Inner projections for two particles on a 4-sphere, with dipolar repulsion

Two spin-½ fermions on the surface of a 4-sphere in ℝ⁵ have H = −½(∇₁² + ∇₂²) + V, with V = 50/r³ along the chord r, for unit radius. E is the lowest level of symmetry ³Dᵉ, whose states are functions of r times x₁y₁ − x₂y₂.

Bounds are rounded outwards (lower ones down, upper ones up). Gaps come from the printed numbers.

Write the state as f(r) times the free state with orbital momenta 0 and 2. On f, H = 5 + K + V, and means ⟨…⟩ have the weight r⁵(4 − r²)² on [0, 2]. Here Krᵏ = ¼k(k + 10) rᵏ − k(k + 4) rᵏ⁻², so Kr = −5/r + (11/4)r and Kr² = −12 + 6r². Its levels are 0, 6, 14, 24, … ⟨Krᵏ⟩ = 0 and ⟨r⟩ = 320/231 give ⟨r⁻¹⟩ = 16/21, ⟨r²⟩ = 2, ⟨r³⟩ = 1280/429, ⟨r⁴⟩ = 32/7, ⟨r⁵⟩ = 1024/143, ⟨r⁶⟩ = 80/7 and ⟨r⁷⟩ = 4096/221.

Schwarz's inequality gives V ≥ |g⟩⟨g|/⟨g²/V⟩ for any g. Choosing g = (K − ε)f makes this weaker repulsion solvable: it lifts as many of K's levels above ε as the quadratic form G = ⟨fg⟩ + ⟨g²/V⟩ has negative directions. Try f = 1, with Kf = 0 and 1/V = r³/50:
⟨r³f²⟩ = ⟨r³⟩ = 1280/429.
So G = (128/2145)ε² − ε, negative from 0 to 16.758. K's next level is 6, so this proves only E − 5 ≥ 6.

At ε = 13.505, two levels must be lifted:
f = 1 − 0.01448r − 0.3729r²
g = 0.0724/r − 9.0302 + 0.1557324r + 2.7986145r²
⟨fg⟩ ≈ −1.354
⟨g²/V⟩ ≈ 0.4623;
f = 1 + 0.9304r − 1.827r²
g = −4.652/r + 8.419 − 10.006452r + 13.711635r²
⟨fg⟩ ≈ ⟨−4.652/r + 4.0907792 + 6.3257896r − 10.979881r² + 31.039093r³ − 25.051157r⁴⟩ ≈ −34.55913
⟨g²/V⟩ ≈ ⟨0.43282208r − 1.5666075r² + 3.2795918r³ − 5.9212338r⁴ + 6.6201118r⁵ − 5.4881927r⁶ + 3.7601787r⁷⟩ ≈ 34.55740.
G ≈ [[−0.8917, −0.000749], [−0.000749, −0.00173]] is negative definite, so E − 5 ≥ 13.505. Bazley's projection on 1, 2, 4, 8 and 16 of K's eigenfunctions gives 6.000, 13.504, 13.52621, 13.526521955 and 13.526521993.

Building f from the first n of 1, r, r², …, with Rayleigh–Ritz in the same, encloses E − 5. Gaps are relative to V's shift of this level, about 13.5.
n | lower | upper | gap | time
2 | 13.48 | 16.06 | 19% | 10 ms
3 | 13.50 | 13.84 | 2.5% | 10 ms
4 | 13.524 | 13.537 | 0.096% | 10 ms
6 | 13.5265218 | 13.5265242 | 1.8×10⁻⁵% | 20 ms
8 | 13.526521961 | 13.526522046 | 6.3×10⁻⁷% | 30 ms
So, with Bazley's lower bound, 18.526521993 ≤ E ≤ 18.526522046.